The Neumann gap of a polyomino of 15 squares

· A · B · ·
C D · E · ·
F G H I J K
· L M · · ·
N O · · · ·

With ∂ψ/∂n = 0 on the boundary of these 15 unit squares, the continuum −∇² has λ₁ = 0. Bound λ₂. Where does the comparison with a graph lose?

Bounds are rounded outwards (lower ones down, upper ones up). Widths come from the printed bounds.

Let m be the mean of ψ on a square. Over adjacent pairs, Σ(m − m′)² ≤ ∫|∇ψ|², and the variance within the squares is at most ∫|∇ψ|²/π². Adding the variances between and within them gives 1/λ₂ ≤ 1/a + 1/π², where a is the gap of the squares' graph Laplacian.

Dropping CF and GL leaves a tree. Join every pair of squares by its path. By Cauchy–Schwarz, 15/a is at most the largest total length of the paths through one link.

link | smaller side | sizes | each side's summed distances to it | total length
GH | ACDFG | 5, 10 | 6, 21 | 5×10 + 10×6 + 5×21 = 215
HI | BEIJK | 5, 10 | 6, 21 | 5×10 + 10×6 + 5×21 = 215
HM | LMNO | 4, 11 | 6, 22 | 4×11 + 11×6 + 4×22 = 198
LM | LNO | 3, 12 | 3, 33 | 3×12 + 12×3 + 3×33 = 171
DG | ACD | 3, 12 | 2, 32 | 3×12 + 12×2 + 3×32 = 156
LO | NO | 2, 13 | 1, 45 | 2×13 + 13×1 + 2×45 = 129
EI | BE | 2, 13 | 1, 34 | 2×13 + 13×1 + 2×34 = 107
IJ | JK | 2, 13 | 1, 34 | 2×13 + 13×1 + 2×34 = 107
NO | N | 1, 14 | 0, 58 | 14 + 58 = 72
BE | B | 1, 14 | 0, 47 | 14 + 47 = 61
JK | K | 1, 14 | 0, 47 | 14 + 47 = 61
AD | A | 1, 14 | 0, 45 | 14 + 45 = 59
CD | C | 1, 14 | 0, 45 | 14 + 45 = 59
FG | F | 1, 14 | 0, 36 | 14 + 36 = 50

So a ≥ 3/43 and λ₂ ≥ 0.0692. The full Laplacian has the diagonal (1, 1, 2, 3, 2, 2, 4, 3, 3, 2, 1, 3, 2, 1, 2). With 0.136 taken off it, the pivots are 0.864, 0.864, 1.86, 1.17, 0.707, 1.08, 1.04, 1.90, 0.924, 0.781, −0.416, 1.94, 1.42, 0.864, 0.015. Only K's is negative, so a > 0.136 and λ₂ ≥ 0.134. From above, try a bilinear ψ with these corner values:

  · −14 −14  19  19   ·   ·
−13 −13 −13  17  17   ·   ·
−12 −11  −7   9  15  22  24
−12  −9  −5   2  16  22  24
−10  −9  −7  −4   ·   ·   ·
−10 −10  −9   ·   ·   ·   ·

Summed from A to O, ∫|∇ψ|² = (6 + 24 + 16 + 136 + 240 + 34 + 120 + 912 + 718 + 256 + 24 + 64 + 262 + 4 + 28)/6 = 474, ∫ψ² = (6564 + 11676 + 5410 + 4420 + 7680 + 4372 + 2364 + 438 + 4312 + 12784 + 19056 + 2056 + 568 + 3424 + 2770)/36 = 4883/2 and ∫ψ = −3/4. Without its mean, ψ gives λ₂ ≤ 0.195. On triangles of diameter h, Crouzeix–Raviart elements with Liu's correction, and conforming linear ones, give these lower and upper bounds:

h | edges | lower | upper | width/upper | time
1 | 104 | 0.149 | 0.199 | 25% | 7 ms
1/2 | 388 | 0.163 | 0.183 | 11% | 10 ms
1/4 | 1496 | 0.1687 | 0.1766 | 4.5% | 30 ms
1/8 | 5872 | 0.1710 | 0.1741 | 1.8% | 0.2 s (also bounding λ₃ to λ₆)

Test each step on an accurate normalized trial state, of energy 0.1725 (uncertified). Its Σ(m − m′)² is 0.138, which is 80% of that energy. Its means carry 98.7% of the norm, and their Rayleigh quotient on the graph is 0.140, against a ≈ 0.137. The largest jumps in m are 0.22 at HI, 0.16 at GH, 0.14 at IJ and 0.086 at EI.